Ising model on the stretched triangular lattice: how to share the energy among clusters

The infinite stretched triangular lattice consists of the integer points (x, y) with x + y even, with metric R² = x² + 5y². Each site has a spin σ = ±1, and H = Σ J σᵢσⱼ, counting each pair once, with couplings labelled by symmetry class.

class | R² | example | pairs per site
1 | 4 | (0,0) to (2,0) | 1
2 | 6 | (0,0) to (1,1) | 2
3 | 14 | (0,0) to (3,1) | 2

Bound the ground-state energy per site, E₀, for (J₁, J₂, J₃) = (5, 2, −1), (6, 5, −2) and (8, −3, 6).

With spatial averages C = ⟨σᵢσⱼ⟩, the energy per site is E = J₁C₁ + 2J₂C₂ + 2J₃C₃. If a cluster's energy ε averages to E over its symmetry images, then E₀ ≥ min ε. Equal shares divide each coefficient by the number of such terms in the cluster. Optimized shares, from a linear program, move weight between terms that are congruent under the lattice's symmetries. Consistent marginals also allow differences of congruent products that are not in H, which average to zero too. Every bound is checked exactly on all states. The clusters need not be nested, and a site's letter also stands for its value.

sites | cluster | terms in C₁, C₂, C₃ | states up to symmetry
4 | a (0,0), b (2,0), c (−1,1), d (1,1) | 2, 3, 1 | 10
6 | a (1,−1), b (−2,0), c (0,0), d (2,0), e (4,0), f (1,1) | 3, 4, 4 | 30
7 | a (0,0), b (2,0), c (−1,1), d (1,1), e (3,1), f (0,2), g (2,2) | 4, 8, 4 | 48
10 | a (−2,0), b (0,0), c (2,0), d (−3,1), e (−1,1), f (1,1), g (3,1), k (−2,2), l (0,2), m (2,2) | 7, 12, 8 | 312
12 | a (−1,−1), b (1,−1), c (3,−1), d (−4,0), e (−2,0), f (0,0), g (2,0), k (4,0), l (6,0), m (−1,1), o (1,1), p (3,1) | 9, 12, 12 | 1200

The 4-site cluster can be checked by hand. The table below lists its states up to symmetry and a flip of all spins, with their sums of the terms in C₁, C₂, C₃, and their energies.
For (5, 2, −1), equal shares for (C₁, C₂, C₃) are (5/2, 4/3, −2), which gives ε₁ ≥ −25/3. Adding −(5/6)(ac + bd) + (5/3)ad, which averages to 0, gives ε₁′ ≥ −5.
For (6, 5, −2), equal shares are (3, 10/3, −4), which gives ε₂ ≥ −40/3. Adding −(ac + bd) + 2ad, which averages to 0, gives ε₂′ ≥ −28/3.
For (8, −3, 6), equal shares are (4, −2, 12), which gives ε₃ ≥ −22. Adding (4/3)(ac + bd) − (8/3)ad, which averages to 0, gives ε₃′ ≥ −50/3.

abcd | sums of its terms | 6ε₁ | ε₁′ | 3ε₂ | 3ε₂′ | ε₃ | 3ε₃′
++++ | 2, 3, 1 | 42 | 7 | 36 | 36 | 14 | 42
+++− | 0, −1, 1 | −20 | −5 | −22 | −28 | 14 | 50
++−+ | 0, 1, −1 | 20 | 5 | 22 | 28 | −14 | −50
++−− | 2, −3, −1 | 18 | 3 | 0 | 0 | 2 | 6
+−+− | −2, 1, −1 | −10 | −5 | 4 | −8 | −22 | −50
+−−+ | −2, −1, 1 | −50 | −5 | −40 | −28 | 6 | 2

For (5, 2, −1), take σ = −1 only where x − y ≡ 0 mod 4 (2-site cell). Its moments (C₁, C₂, C₃) are (−1, 0, 0), so E₀ ≤ −5. The table gives a lowest state of each cluster under equal shares, and its lower bounds. Gaps, in brackets, are relative to the ordering energy (a uniformly random configuration’s energy minus this one’s), 5. Consistent marginals gain nothing over optimized shares on these clusters.

sites | lowest state | equal | optimized
4 | +−−+ | −25/3 (67%) | −5
6 | ++−−++ | −23/3 (53%) | −5
7 | +−−+++− | −13/2 (30%) | −5
10 | +−+−++−+−+ | −145/21 (38%) | −5
12 | +−++−++−++−+ | −65/9 (44%) | −5

So E₀ = −5. On 4 sites equal shares pick +−−+, which, averaged over the cluster's symmetries, gives ⟨ad⟩ = 1 but ⟨ac⟩ = −1, although these are congruent.

For (6, 5, −2), take σ = −1 only where x ≡ 0 mod 3 (3-site cell). Its moments are (−1/3, −1/3, 1), so E₀ ≤ −28/3. Gaps, in brackets, are relative to the ordering energy, 28/3. Consistent marginals gain nothing over optimized shares on these clusters.

sites | lowest state | equal | optimized
4 | +−−+ | −40/3 (43%) | −28/3
6 | ++−−++ | −16 (71%) | −28/3
7 | +−−+++− | −12 (29%) | −28/3
10 | +−+−++−+−+ | −244/21 (24%) | −28/3
12 | +−++−++−++−+ | −12 (29%) | −28/3

So E₀ = −28/3.

For (8, −3, 6), take σ = −1 only where x ≡ 0, 1, 2 mod 6 (6-site cell). Its moments are (−1/3, 1/3, −1), so E₀ ≤ −50/3. Gaps, in brackets, are relative to the ordering energy, 50/3. Consistent marginals gain nothing over optimized shares on these clusters.

sites | lowest state | equal | optimized
4 | +−+− | −22 (32%) | −50/3
6 | +−++−+ | −62/3 (24%) | −50/3
7 | +−++−+− | −19 (14%) | −50/3
10 | +−++−−++−+ | −138/7 (18%) | −50/3
12 | +−+−+−−+−+−+ | −182/9 (21%) | −50/3

So E₀ = −50/3.

The linear programs for the two largest clusters took 0.1 s on 10 sites and 0.6 s on 12 sites.